A Delsarte–Yudin test of orthogonal simplices with 3, 6 and 6 vertices as a ground state of 1/r⁶ on S¹¹

N = 15 classical particles lie on the unit sphere in ℝ¹², and r is the chord between two. The energy E sums 1/r⁶ over all 105 pairs, and E₀ is its minimum. The candidate is the vertices of regular simplices of 3, 6 and 6 points, centred at 0 in mutually orthogonal subspaces.

Bounds are rounded outwards (lower ones down, upper ones up). Unlike other decimals, differences from a bound (also as percentages) use its printed value, and shares of the slack are rounded so that they add up.

The simplices contain 3 pairs with inner product −1/2 and 30 pairs with inner product −1/5, and the other 72 pairs are orthogonal.

With t = x·y = 1 − r²/2, a pair has f(t) = 1/(2 − 2t)³. The zonal polynomials of S¹¹ are P₁ = t, P₂ = (12t² − 1)/11, P₃ = (14t³ − 3t)/11, P₄ = (224t⁴ − 84t² + 3)/143, P₅ = (288t⁵ − 160t³ + 15t)/143, … Decimals are calculated from unrounded values, and then rounded.
t | partners n (mean) | f | P₂ | P₃ | P₄ | P₅
−1/2 | 2/5 | 1/27 | 2/11 | −1/44 | −4/143 | 7/286
−1/5 | 4 | 125/1728 | −13/275 | 61/1375 | −1/89375 | −5663/446875
0 | 48/5 | 1/8 | −1/11 | 0 | 3/143 | 0
So E/N = ½ Σ n f = 361/480. The candidate's structure factors S_k = 1 + Σ n P_k are S₁ = 0, S₂ = 3/275, S₃ = 3213/2750, S₄ = 106371/89375, S₅ = 428598/446875, so it's a 1-design. Any configuration's S_k are sums of squares, and for h = Σ c_k P_k,
2E/N = 15c₀ − h(1) + Σ n (f − h) + Σ_(k≥1) c_k S_k.
A bound needs h ≤ f and c₁, c₂, … ≥ 0.

Interpolating f at its own −1/2, −1/2, −1/5, −1/5, 0, 0 gives Newton coefficients 1/27, 2/27, 565/3888, 5075/23328, 8675/23328, 13175/23328, and h = 0.2076 + 0.6545 P₁ + 1.0798 P₂ + 1.1327 P₃ + (80795/108864) P₄ + 0.28042 P₅. It proves E₀/N ≥ −0.492, and misses the candidate by (c₂S₂ + c₃S₃ + c₄S₄ + c₅S₅)/2 ≈ 1.24.

In an ideal 2-design, the 14 partners would have Σt = −1, Σt² = 1/4. Radau quadrature puts them at −1 and the root of 52t + 3, with weights 0.2, 13.8. The divided differences of f at −1, −3/52, −3/52 are
order 0: 1/64, 17576/166375, 17576/166375
order 1: 0.095527, 0.29964
order 2: 0.21661
Newton's products expand as
t + 1 = 1 + P₁
(t + 1)(t + 3/52) = 11/78 + (55/52) P₁ + (11/12) P₂
So h = 0.1417 + 0.32463 P₁ + 0.19855 P₂. The slack f − h = (169/36602500)(t + 1)(t + 3/52)²(87943 − 122756t + 46913t²)/(1 − t)³ is nonnegative on [−1, 1). Hence E₀/N ≥ (15c₀ − h(1))/2 ≈ (15 × 0.1417 − 0.66488)/2, and
0.7303 ≤ E₀/N ≤ 0.7521.

These bounds differ by 0.0218, which is 2.9% of the upper bound. Of the slack, 19.8% comes from t = −1/2, 45.4% from t = −1/5, 29.8% from t = 0 and 5.0% from S₂. The candidate is not a ground state: numerical descent reaches a verified E/N ≤ 0.7465, which is below the candidate's E/N by 0.00558, or 26% of the gap. So 0.7303 ≤ E₀/N ≤ 0.7465.

Lower degrees give 0.711 (degree 1, contacts at −0.071).